Uncertainty principles compared for a three-term power-law potential in five dimensions

A particle in five dimensions has H = −∇² + V with V = r² + r − 6/r (ħ²/2m = 1). E₀ is its lowest energy with angular momentum ℓ = 1. Find which inequalities for the kinetic energy T bound E₀, and how well.

Bounds are rounded outwards (lower ones down, upper ones up). Gaps and percentages come from the rounded numbers as printed.

Writing ψ = rYf(r), with Y a spherical harmonic, makes f a radial function in 7 dimensions, with ∇²f = f″ + 6f′/r and weight r⁶.

The radial field r^q has divergence (q + 6)r^(q − 1), so Cauchy–Schwarz gives 4T⟨r^(2q)⟩ ≥ (q + 6)²⟨r^(q − 1)⟩². The power means ⟨r^k⟩^(1/k) grow with k.

Hardy, q = −1. T ≥ (25/4)⟨1/r²⟩, so H ≥ U = r² + r − 6/r + 25/(4r²), and
  r²(U − 19/10) = r⁴ + r³ − 19r²/10 − 6r + 25/4 = (r − 7/6)²(r² + 10r/3 + 271/60) + r/540 + 221/2160 ≥ 0
gives E₀ ≥ 19/10 = 1.9.

Coulomb, q = 0. With s = 1/⟨1/r⟩, T ≥ 9/s², while ⟨r²⟩ ≥ s², ⟨r⟩ ≥ s and ⟨1/r⟩ = 1/s. So ⟨H⟩ ≥ F = s² + s − 6/s + 9/s², and
  s²(F − 18/5) = s⁴ + s³ − 18s²/5 − 6s + 9 = (s − 4/3)²(s² + 11s/3 + 29/9) + (53/45)(s − 5/3)² ≥ 0
gives E₀ ≥ 18/5 = 3.6.

Heisenberg, q = 1. With s = √⟨r²⟩, T ≥ 49/(4s²). But ⟨r⟩ ≤ s and ⟨1/r⟩ ≥ 1/s point the wrong way for r and −6/r, so the minimum of s² + s − 6/s + 49/(4s²), about 5.180, is not shown to be a bound. Numerically it lies above E₀.

Sharing T. A share α holds off the attraction, as αT − 6⟨1/r⟩ ≥ −1/α by q = 0, and the rest uses q = 1/2, with s = ⟨r⟩ and T ≥ 169/(16s²). The best share is near 0.44. For α = 1/2 the rest is at least F = s² + s + 169/(32s²), and
  s²(F − 301/50) = s⁴ + s³ − 301s²/50 + 169/32 = (s − 7/5)²(s² + 19s/5 + 133/50) + 1353/20000 ≥ 0
gives E₀ ≥ −2 + 301/50 = 201/50 = 4.02.

Upper bound. The mean energy of any trial state is at least E₀. The state f = e^(−a²r²/2) has ⟨rⁿ⁺²⟩/⟨rⁿ⟩ = (n + 7)/(2a²) and ⟨r⟩ = 16/(5√π·a), and kinetic energy 7a²/2. So ⟨H⟩ = 7a²/2 + 7/(2a²) + 16/(5√π·a) − 32a/(5√π), which has a minimum near a = 1.23, and a = 5/4 gives E₀ ≤ 175/32 + 56/25 + 64/(25√π) − 8/√π < 4.64.

So 4.02 ≤ E₀ ≤ 4.64, a gap of 12% of the kinetic energy (5.33). Numerically (uncertified) E₀ ≈ 4.575. On the same scale the lower bounds 1.90, 3.60 and 4.02 miss it by 50%, 18% and 10%, and the upper by 1.2%.